Boundary terms in a cluster bound for the Kondo–Heisenberg model on a chain with triangles and three sites per cell at n = 4/9

Spin-½ electrons move on an infinite one-dimensional lattice with sites A, B and C in each cell. Each site i also has a localized spin ½, labelled i′. Each cell's bonds, with the far end's cell offset in brackets, are of four types:
  α: A–B
  β: B–C
  γ: A–A(1)
  δ: A–B(1), B–A(1)
Coordination numbers are 5 for A, 4 for B, and 1 for C.

  H = Σ_bonds [−t T_ij + J′ S_i′·S_j′] + Σ_sites J_K S_i·S_i′,

with T_ij = Σ_σ (c†_iσ c_jσ + h.c.), n_i = n_i↑ + n_i↓ and S_i the spin at i. Here t = 1, J′ = 2 and J_K = 3. There are n = 4/9 electrons per site, or 4/3 per cell, and e is the ground-state energy per site.

Take the clusters I = A0 B0 A1 and II = A0 B0 C0, with sites numbered 1 to 3 in that order. Sites are named by position, so B1 is site B of cell 1. Which equalities between the means of equivalent operators raise their lower bound on e most, starting from equal weights?

Bounds are rounded outwards (lower ones down, upper ones up), and a tiny safety margin can shift even round values. Gaps and percentages come from the printed numbers.

Averaging a ground state over the lattice's symmetries keeps its energy and gives equivalent terms equal means. So if a cluster operator h has the same total coefficient, for each type of term, as one cell of H − μ Σ n_i, then 3e − (4/3)μ = ⟨h⟩, which is at least the lowest level λ of h over all sectors of particle number and Sᶻ. Each bound has its own best μ, and a cluster's means refer to a mixture of the lowest states of h with the right density. Cluster I has the bonds α 12, γ 13, δ 23. Cluster II has the bonds α 12, β 23. Equal weights on all their symmetric copies give
  h on I = −(2/3) T_12 − T_13 − 2 T_23 + 1.2(S_1·S_1′ + S_3·S_3′) + 2(S_1′·S_3′ + S_2·S_2′) + (4/3) S_1′·S_2′ + 4 S_2′·S_3′ − μ[0.4(n_1 + n_3) + (2/3) n_2],
  h on II = −(1/3) T_12 − T_23 + 0.6 S_1·S_1′ + S_2·S_2′ + 3 S_3·S_3′ + (2/3) S_1′·S_2′ + 2 S_2′·S_3′ − μ[0.2 n_1 + (1/3) n_2 + n_3],
and, adding the two λ, e ≥ −3.6149 at μ ≈ −2.41. The largest sector has 56 states. Some of the means that should agree are (uncertified)
  S_1·S_1′ in I −0.064, S_3·S_3′ in I −0.071, S_1·S_1′ in II −0.408;
  S_2·S_2′ in I −0.070, S_2·S_2′ in II 0.032;
  T_12 in I 1.020, T_12 in II 0.807;
  S_1′·S_2′ in I 0.092, S_1′·S_2′ in II −0.183;
  n_1 in I 0.422, n_3 in I 0.929, n_1 in II 0.555;
  n_2 in I 0.649, n_2 in II 0.293.

Upper bounds come from trial states. Uncorrelated sites, filled at random so as to minimize just the on-site terms, have energy −1. A Fermi sea among frozen local spins (a net spin of 0.13 per site) gives e ≤ −1.7930. Matrix-product states of bond dimension 16, 40 and 100 give e ≤ −2.1206, −2.2433 and −2.2660. A gap is the distance from a lower bound to −2.2660, relative to the energy −1 + 2.2660 = 1.2660 gained over the uncorrelated sites.

If operators F and G are equivalent in the lattice, a multiple of F − G may be added to h, and the best one forces ⟨F⟩ = ⟨G⟩. We write Y_ij = Σ_σ (c†_iσ c_jσ + h.c.)(n_i,−σ − n_j,−σ)² and S_ij = ½ c†_i σ c_j + h.c. (σ being the Pauli matrices). For the five types of operator whose means disagree most, among simple ones on up to three orbitals, imposing just the most violated relation gives
  Y_12 in I − Y_12 in II, with mean 0.530: e ≥ −3.5855;
  S_1′·S_12 in I − S_1′·S_12 in II, with mean 0.528: e ≥ −3.5646;
  n_3 in I − n_1 in I, with mean 0.507: e ≥ −3.5598;
  n_2 in I − n_2 in II, with mean 0.356: e ≥ −3.5860;
  S_1·S_1′ in I − S_1·S_1′ in II, with mean 0.344: e ≥ −3.5773.
Each step below makes such trials and keeps the best, reoptimizing all coefficients. An arrow is a translation, and ~ another symmetry.
step | F | G | their sites | ⟨F⟩, ⟨G⟩ before | both after | lower bound | its rise as a share of the starting gap
1 | n_3 in I | n_1 in I | A1 → A0 | 0.929, 0.422 | 0.695 | −3.5598 | 4.1%
2 | S_1′·S_12 in I | S_1′·S_12 in II | A0 B0 → A0 B0 | −0.050, −0.587 | −0.068 | −3.5082 | 3.8%
3 | S_1′·S_2′ in I | S_1′·S_2′ in II | A0 B0 → A0 B0 | 0.089, −0.165 | −0.002 | −3.4812 | 2.0%
4 | T_12 in I | T_12 in II | A0 B0 → A0 B0 | 1.243, 0.705 | 1.159 | −3.4542 | 2.0%
5 | n_1 S_3·S_3′ in I | n_3 S_1·S_1′ in I | A0 A1 ~ A1 A0 | −0.012, −0.100 | −0.034 | −3.4371 | 1.3%
6 | n_2 in II | n_2 in I | B0 → B0 | 0.563, 0.519 | 0.533 | −3.4364 | 0.1%
7 | S_3·S_3′ in I | S_1·S_1′ in II | A1 → A0 | −0.070, −0.112 | −0.073 | −3.4355 | 0.1%
8 | n_1 n_2 in I | n_1 n_2 in II | A0 B0 → A0 B0 | 0.209, 0.149 | 0.207 | −3.4351 | 0.03%
9 | S_1′·S_3 in I | S_1·S_3′ in I | A0 A1 ~ A0 A1 | 0.030, 0.011 | 0.022 | −3.4333 | 0.1%

At step 5 the largest mismatch, 0.211 between Y_12 in I and Y_12 in II, would have gained 0.0004, against 0.0171 for the one kept. Steps 2, 5, 8 and 9 bring in operators that h did not contain. Rounded to three decimals, the final certificate, at μ = −3.339, adds to h
  0.765(n_3 in I − n_1 in I) + 0.302(S_1′·S_12 in I − S_1′·S_12 in II) + 0.669(S_1′·S_2′ in I − S_1′·S_2′ in II) + 0.399(T_12 in I − T_12 in II) + 0.705(n_1 S_3·S_3′ in I − n_3 S_1·S_1′ in I) + 0.107(n_2 in II − n_2 in I) + 0.122(S_3·S_3′ in I − S_1·S_1′ in II) + 0.021(n_1 n_2 in I − n_1 n_2 in II) + 0.551(S_1′·S_3 in I − S_1·S_3′ in I).
With 0, 1, 2, … electrons the lowest levels are about −3.00, −4.348, −4.348, −3.35, −2.13, 1.94, 6.66 on I; −1.500, −1.500, −1.499, −0.57, 1.03, 4.21, 8.87 on II. The proved minima give e ≥ [−4.3485 − 1.5001 − 3.339 × 4/3]/3 ≥ −3.4336. A separate certificate, not shown, has less rounded coefficients, and its own minima over all particle numbers give −3.4333.

Optimizing the weights of H's terms imposes 8 relations and gives −3.4389. Whole families (on any orbitals, primed or not), with d_i = n_i↑ n_i↓, P_ij = c†_i↑ c†_i↓ c_j↓ c_j↑ + h.c. and X_ij = Σ_σ (c†_iσ c_jσ + h.c.) n_i,−σ, add to that:
family | more relations | lower bound | share of that gap closed
+ S_i·S_j | 4 | −3.4313 | 0.6%
+ S_k·S_ij | 3 | −3.4324 | 0.6%
+ n_k S_i·S_j | 9 | −3.4352 | 0.3%
+ the families on up to two orbitals together | 17 | −3.4310 | 0.7%
+ the families on up to three orbitals together | 38 | −3.4308 | 0.7%
The single families' largest mismatches at the optimized weights are S_1′·S_2 in I 0.026 against S_1′·S_2 in II −0.049; S_1′·S_12 in I −0.027 against S_1′·S_12 in II −0.123; n_2 S_1·S_1′ in II −0.005 against n_2 S_1·S_1′ in I −0.032.
The families d_i, X_ij, P_ij, Y_ij, n_i n_j, d_k S_i·S_j, n_i d_j and d_i d_j, with 22 relations in all, gain next to nothing alone and have no row. The last row took 0.2 s from a warm start, and the nine chosen relations reach 99% of its gain over their starting point.

The gap 1.1648 of the best bound splits among the terms of H by the difference of their uncertified means:
term | coefficient per site | mean in the bound | in the best trial state | part of the gap
S_i·S_i′ on A | 1 | −0.07014 | −0.14306 | −0.0729
S_i·S_i′ on B | 1 | −0.05300 | −0.11300 | −0.0600
S_i·S_i′ on C | 1 | −0.02025 | −0.20136 | −0.1811
T_ij on α bonds | −1/3 | 1.22125 | 0.87856 | 0.1142
S_i′·S_j′ on α bonds | 2/3 | −0.00637 | 0.06138 | 0.0452
T_ij on β bonds | −1/3 | 0.34924 | 0.38684 | −0.0125
S_i′·S_j′ on β bonds | 2/3 | −0.73337 | −0.49174 | 0.1611
T_ij on γ bonds | −1/3 | 1.43686 | 0.67237 | 0.2548
S_i′·S_j′ on γ bonds | 2/3 | 0.00466 | −0.27421 | −0.1859
T_ij on δ bonds | −2/3 | 1.22036 | 0.53254 | 0.4585
S_i′·S_j′ on δ bonds | 4/3 | −0.73599 | −0.25346 | 0.6434

Result: −3.4308 ≤ e ≤ −2.2660, a gap of 92%. The lower bound comes from adding the families on up to three orbitals together, by a separate certificate that is not shown. The best mean-field energy found, −1.7930, is too high by 0.4730 to 1.6378.